TM gap above band 7 of a square photonic crystal of round rods, with plane group p4

Light in the plane of an infinite crystal obeys −∇²E = (2πν)² εE, for the field perpendicular to the plane, where ν is 1 over the vacuum wavelength. The cell is spanned by perpendicular vectors of length 1. With centres in fractional coordinates, ε = 4 in a disc of radius 0.16 centred at (1/2, 1/2); ε = 4 in discs of radius 0.08 centred at (0.1, 3/4), (1/4, 0.1), (3/4, 0.9) and (0.9, 1/4); and ε = 1 elsewhere. Bound max ν₇(k) and min ν₈(k) over the Brillouin zone.

Bounds, including that on |k|, are rounded outwards (lower ones down, upper ones up). So are the percentages that bound gap/midgap, which come from the printed bounds on ν.

Wave vectors are listed in the reciprocal basis, so exp(2πi G·r) is periodic for integers G = (h, j), and |G|² = h² + j². The discs fill f = π×0.16² ≈ 0.08042 and 4×π×0.08² ≈ 0.08042 of the cell. So ε has mean 1.483 and Fourier coefficients 3 × Σ f F S, where F = 2J₁(x)/x at x = 2π|G| × radius, and S is the mean of exp(−2πi G·r) over the centres. These are the first few, with each entry calculated from unrounded values:

G | G² | x | F | S | coefficient
(1, 0) | 1 | 1.01, 0.50 | 0.879, 0.969 | −1, 0.405 | −0.118
(1, 1) | 2 | 1.42, 0.71 | 0.768, 0.938 | 1, 0 | 0.185
(2, 0) | 4 | 2.01, 1.01 | 0.573, 0.879 | 1, −0.345 | 0.065
(2, 1) | 5 | 2.25, 1.12 | 0.488, 0.850 | −1, 0.071 | −0.103
(1, 2) | 5 | 2.25, 1.12 | 0.488, 0.850 | −1, −0.880 | −0.298
(2, 2) | 8 | 2.84, 1.42 | 0.278, 0.768 | 1, −0.309 | 0.010
(3, 0) | 9 | 3.02, 1.51 | 0.221, 0.741 | −1, −0.155 | −0.081

Write [g] for a function's matrix in the kept plane waves. Ritz's method, with [ε], gives upper bounds. By Cauchy–Schwarz, multiplication by a positive g is at least the operator that is [1/g]⁻¹ on those waves and 0 on the rest. Apply that to g = c − ε, with a constant c > 4. The omitted waves then decouple and see ε = c. So replacing [ε] by c − [1/g]⁻¹ gives lower bounds, so long as each omitted wave has |k + G|² ≥ cν².

Symmetry and time reversal leave 1/4 of the zone, a triangle with corners Γ = (0, 0), M = (1/2, 1/2) and M′ = (1/2, −1/2). There |k| ≤ 0.708, so c = (least omitted |G| − 0.708)²/1.41², rounded down, serves up to ν = 1.41. Where a coarse search puts the edges:

waves | next G² | c | ν₇ at (1/2, 1/4) | ν₈ at Γ | time
13 | 5 | 1.17 | ≤ 1.239, no lower bound | ≤ 1.233, no lower bound | 4 ms
45 | 16 | 5.45 | [1.065, 1.162] | [1.135, 1.206] | 10 ms
137 | 45 | 18.1 | [1.1370, 1.1444] | [1.1908, 1.1960] | 42 ms
349 | 113 | 49.5 | [1.1418, 1.1434] | [1.1940, 1.1951] | 0.3 s

With 349 waves, the symmetry points and corners have:

k | vacuum ν² | ν₇ | ν₈
Γ | 0, 1 (×4), 2 (×4) | [1.093, 1.095] | [1.194, 1.196]
X = (1/2, 0) | 1/4 (×2), 5/4 (×4), 9/4 (×2) | [1.141, 1.143] | [1.294, 1.296]
M | 1/2 (×4), 5/2 (×8) | [1.137, 1.140] | [1.328, 1.330]

The quadratic form is convex in k. So on a triangle, the top Ritz value in the centre's seven lowest states is greatest at a corner, and bounds ν₇ from above. Five triangles give ν₇ ≤ 1.2009:

corners | its ν there
Γ, (1/4, 1/4), (1/2, 0) | 1.1401, 1.1442, 1.1954
Γ, (1/2, 0), (1/4, −1/4) | 1.1365, 1.2009, 1.1393
(1/4, −1/4), (1/2, 0), M′ | 1.1306, 1.1650, 1.1922
(1/4, 1/4), (1/2, 1/4), (1/2, 0) | 1.1486, 1.1561, 1.1603
(1/4, 1/4), M, (1/2, 1/4) | 1.1350, 1.1843, 1.1576

For ν₈, take the lower-bound form, replace it by its tangent in k at the centre, and add a large penalty, of rank seven, on its own seven lowest states there. The least eigenvalue is then at most ν₈², and concave in k, so it's least at a corner. Five triangles give ν₈ ≥ 1.1417:

corners | its ν there
Γ, (1/4, 0), (1/4, −1/4) | 1.1602, 1.2363, 1.2234
Γ, (1/4, 1/4), (1/2, 0) | 1.1417, 1.2207, 1.2360
(1/4, −1/4), (1/2, 0), M′ | 1.2251, 1.2512, 1.2682
(1/4, 0), (1/2, 0), (1/4, −1/4) | 1.2415, 1.2603, 1.2078
(1/4, 1/4), M, (1/2, 0) | 1.2259, 1.2643, 1.2455

Now bisect the worst cell repeatedly, each half keeping its parent's bound if that is better.

triangles | max ν₇ ≤ | min ν₈ ≥ | gap/midgap ≥ | time
1 + 1 | 1.2979 | 1.1181 | not proved | 81 ms
5 + 5 | 1.2009 | 1.1417 | not proved | 0.6 s
20 + 20 | 1.1592 | 1.1935 | 2.9% | 2.4 s
80 + 80 | 1.1448 | 1.1940 | 4.2% | 10 s
240 + 80 | 1.1437 | 1.1940 | 4.3% | 15 s

So 1.1437 < ν < 1.1940 has no TM mode. Conversely ν₇ ≥ 1.1418 at (1/2, −1/4) and ν₈ ≤ 1.1951 at Γ, which encloses both edges and limits the ratio to 4.6%. Before rounding, the cutoff's uncertainty in those two levels makes up 89% of the enclosures' combined width. Those two Ritz states hold 73% and 33% of their electric energy where ε = 4.

TE modes fill this gap: band 6 runs from below 1.062 at X = (1/2, 0) to above 1.343 at M.

With 145 waves and other sizes:

radius | max ν₇ | min ν₈
0.145, 0.065 | [1.207, 1.226] | [1.237, 1.244]
0.155, 0.075 | [1.156, 1.172] | [1.204, 1.212]
0.165, 0.085 | [1.111, 1.124] | [1.172, 1.180]
0.175, 0.095 | [1.070, 1.082] | [1.141, 1.149]